C–D stretches of thioformaldehyde, deuterated, with 2 quanta

In thioformaldehyde (SMILES C=S), take 2 C–D bonds that share their C atom (with D in place of H), and no other motion. With Δrᵢ a bond's extension and Morse parameters a = 1.97 Å⁻¹, let xᵢ = aᵢΔrᵢ ∈ ℝ, pᵢ = −i∂/∂xᵢ and yᵢ = 1 − exp(−xᵢ). Masses, angles and B3LYP/def2-TZVPP force constants, rounded, give in cm⁻¹

H = 37.9(p₁² + p₂²) − 4.7p₁p₂ + 34500(y₁² + y₂²) + 670y₁y₂.

With eigenvalues E₀ ≤ E₁ ≤ … counted by multiplicity, enclose the cluster E₃ to E₅, in which the bonds share 2 quanta. All claims are about this model, not about experiment.

Bounds, including derived ones and the highest Ritz value, are rounded outwards (lower ones down, upper ones up), and the fraction paid for each cross term is rounded up. Percentages come from the printed numbers.

Uncoupled, the Morse levels are 2286.963(v + ½) − 37.9(v + ½)². In products of those states the cluster's diagonal energies are 6615.5 for |20⟩, |02⟩; 6692.0 for |11⟩. Moving one quantum gives elements such as ⟨20|H|11⟩ = −78.3; for harmonic bonds 1 and 2 with a single quantum it would be −2.35·30.17 + 335/30.17 = −59.8, where 30.17 is √(34500/37.9). The eigenvalues of this block are the usual local-mode estimate, and are not bounds.

To count levels, pay for each cross term out of its two squares (2|ab| ≤ a² + b²). That leaves 0.937 of the pᵢ² terms and 0.99 of the yᵢ² terms, so H is at least a sum of Morse oscillators with levels 2202.655(v + ½) − 35.5123(v + ½)². It gives E₃ ≥ 6377.1, which is 154 too low. But it has just 6 states with at most 2 quanta, and the lowest of the others, |03⟩, proves E₆ ≥ 8366.7.

That is 1596 above the highest Ritz value in those 6 products, 6771.13, so Temple's inequality, with that Ritz vector's variance, gives E₅ ≥ 6757.50. For the other levels it would divide by spacings inside the cluster. Lehmann's method needs only the outer gap: if (H − λ)(H − 8366.7) is negative on a j-dimensional space, then E_(6−j) > λ. The table gives the distance between Lehmann's and Ritz's bounds before rounding, for three levels and for the widest in the cluster, which is also given relative to the cluster's spread of 235.

quanta in the basis | functions | E₀ | E₃ | E₅ | widest | widest/spread | time
≤ 2 | 6 | 0.071 | 12 | 14 | 14 | 6.0% | 20 ms
≤ 4 | 15 | 0.00032 | 1.8 | 0.62 | 1.8 | 0.77% | 30 ms
≤ 6 | 28 | 5.5×10⁻⁶ | 0.0077 | 0.013 | 0.013 | 0.0055% | 30 ms
≤ 8 | 45 | 1.5×10⁻⁷ | 0.00030 | 0.00027 | 0.00030 | 0.00013% | 30 ms

The best enclosures are 2266.75599 ≤ E₀ ≤ 2266.75600 and the following. The last column is the Ritz state's weight on products with all quanta in one bond, uncertified.

level | enclosure | block's eigenvalue | which is | weight
E₃ | [6530.95130, 6530.95161] | 6535.36 | too high | 0.67
E₄ | [6613.03968, 6613.03998] | 6617.34 | too high | 1.00
E₅ | [6766.10613, 6766.10641] | 6770.22 | too high | 0.33

The same calculation encloses the lower clusters. The lowest 2 levels of a cluster span [113.82, 113.83] with 1 quantum and [82.088, 82.089] with 2. So for these C–D bonds the span provably shrinks from 1 to 2 quanta.

Gaps and ratios use the printed bounds unless stated. Intermediate decimals and uncertified values are each rounded from full precision.